Anticommutation bounds for the XYZ model on an 11-site fragment of the honeycomb lattice

With Pauli matrices X, Y, Z on 11 sites, H is the sum of
XᵢXⱼ + 2YᵢYⱼ − 4ZᵢZⱼ on i–j = 1–2, 2–3, 2–4, 3–5, 4–6, 5–7, 6–7, 6–9, 7–10, 8–9, 9–11
Bound its lowest eigenvalue E₀.

Bounds, including those on the stars' eigenvalues, are rounded outwards (lower ones down, upper ones up). Percentages come from the printed bounds.

The 33 terms alone give E₀ ≥ −11×1 − 11×2 − 11×4 = −77. If strings P anticommute in pairs, (Σ cP)² = Σ c². Split H into such groups, and add up their minima:
  2Y₁Y₂ + X₂X₃ − 4Z₂Z₄ ≥ −√21
  −4Z₁Z₂ + 2Y₂Y₃ + X₂X₄ ≥ −√21
  −4Z₂Z₃ + 2Y₃Y₅ ≥ −√20
  2Y₂Y₄ − 4Z₄Z₆ ≥ −√20
  −4Z₃Z₅ + 2Y₅Y₇ ≥ −√20
  2Y₄Y₆ − 4Z₆Z₇ + X₆X₉ ≥ −√21
  X₅X₇ + 2Y₆Y₇ − 4Z₇Z₁₀ ≥ −√21
  −4Z₅Z₇ + X₆X₇ + 2Y₇Y₁₀ ≥ −√21
  2Y₆Y₉ + X₈X₉ − 4Z₉Z₁₁ ≥ −√21
  −4Z₆Z₉ + 2Y₈Y₉ + X₉X₁₁ ≥ −√21
  −4Z₈Z₉ + 2Y₉Y₁₁ ≥ −√20
  the 4 terms left, one by one, ≥ −4
So E₀ ≥ −4×1 − 7×√21 − 4×√20 ≥ −53.967.

Halving some terms between two groups does better:
  X₁X₂ − 2Z₂Z₃ + Y₂Y₄ ≥ −√6
  2Y₁Y₂ + X₂X₃ − 4Z₂Z₄ ≥ −√21
  −4Z₁Z₂ + 2Y₂Y₃ + X₂X₄ ≥ −√21
  −2Z₂Z₃ + 2Y₃Y₅ ≥ −√8
  Y₂Y₄ − 4Z₄Z₆ ≥ −√17
  X₃X₅ − 2Z₅Z₇ ≥ −√5
  −4Z₃Z₅ + Y₅Y₇ ≥ −√17
  X₄X₆ − 2Z₆Z₇ + Y₆Y₉ ≥ −√6
  2Y₄Y₆ + 0.5X₆X₇ − 2Z₆Z₉ ≥ −√8.25
  X₅X₇ + 2Y₆Y₇ − 4Z₇Z₁₀ ≥ −√21
  Y₅Y₇ − 2Z₆Z₇ + X₇X₁₀ ≥ −√6
  −2Z₅Z₇ + 0.5X₆X₇ + 2Y₇Y₁₀ ≥ −√8.25
  0.5X₆X₉ + Y₈Y₉ − 2Z₉Z₁₁ ≥ −√5.25
  0.5X₆X₉ − 4Z₈Z₉ + 2Y₉Y₁₁ ≥ −4.5
  Y₆Y₉ + X₈X₉ − 2Z₉Z₁₁ ≥ −√6
  −2Z₆Z₉ + Y₈Y₉ + X₉X₁₁ ≥ −√6
So E₀ ≥ −5×√6 − 3×√21 − √8 − 2×√17 − √5 − 2×√8.25 − √5.25 − 4.5 ≥ −51.842.

Or split H into stars, each with half of each of one site's bonds. Their lowest eigenvalues are at least −2.501 for {1,8,10,11}, −6.146 for {2,6,7,9} and −4.14 for {3,4,5}, so E₀ ≥ −47.008.

From above, take a stabilizer state with Z₁Z₂ = Z₂Z₃ = Z₂Z₄ = Z₃Z₅ = Z₄Z₆ = Z₅Z₇ = Z₆Z₉ = Z₇Z₁₀ = Z₈Z₉ = Z₉Z₁₁ = +1. Then Z₆Z₇ = Z₂Z₃·Z₂Z₄·Z₃Z₅·Z₄Z₆·Z₅Z₇ = +1. The other 22 terms average 0, as each anticommutes with one of these (X₁X₂ with Z₂Z₃, Y₁Y₂ with Z₂Z₃, X₂X₃ with Z₁Z₂, Y₂Y₃ with Z₁Z₂, X₂X₄ with Z₁Z₂, Y₂Y₄ with Z₁Z₂, X₃X₅ with Z₂Z₃, Y₃Y₅ with Z₂Z₃, …). So E₀ ≤ −11×4 = −44.

A Lanczos vector on 2048 states certifies E₀ ≤ −44.58569. Relative to that upper bound, the groups are 16% off, the stars 5.4% and the stabilizer state 1.3%. A moment bound minimizes ⟨H⟩ requiring only ⟨O†O⟩ ≥ 0, for O in the span of 1 and:
  the 33 single Paulis (138 moments after symmetry): no gain over −77
  the 33 terms, knowing only which anticommute (Lovász): E₀ ≥ −51.454, 15% off
  the terms, with their true products (360 moments, 0.1 s): E₀ ≥ −45.177, 1.3% off
  + all strings on a site or bond (810 moments, 0.4 s): E₀ ≥ −44.726, 0.31% off
  + products of touching terms (3651 moments, 19 s): E₀ ≥ −44.5887, 0.0068% off

Uncertified means of each type of term:
term | Lovász | last relaxation | a ground state
XX | −0.343 | 0.104 | 0.103
YY | −0.451 | −0.111 | −0.109
ZZ | 0.858 | 0.984 | 0.985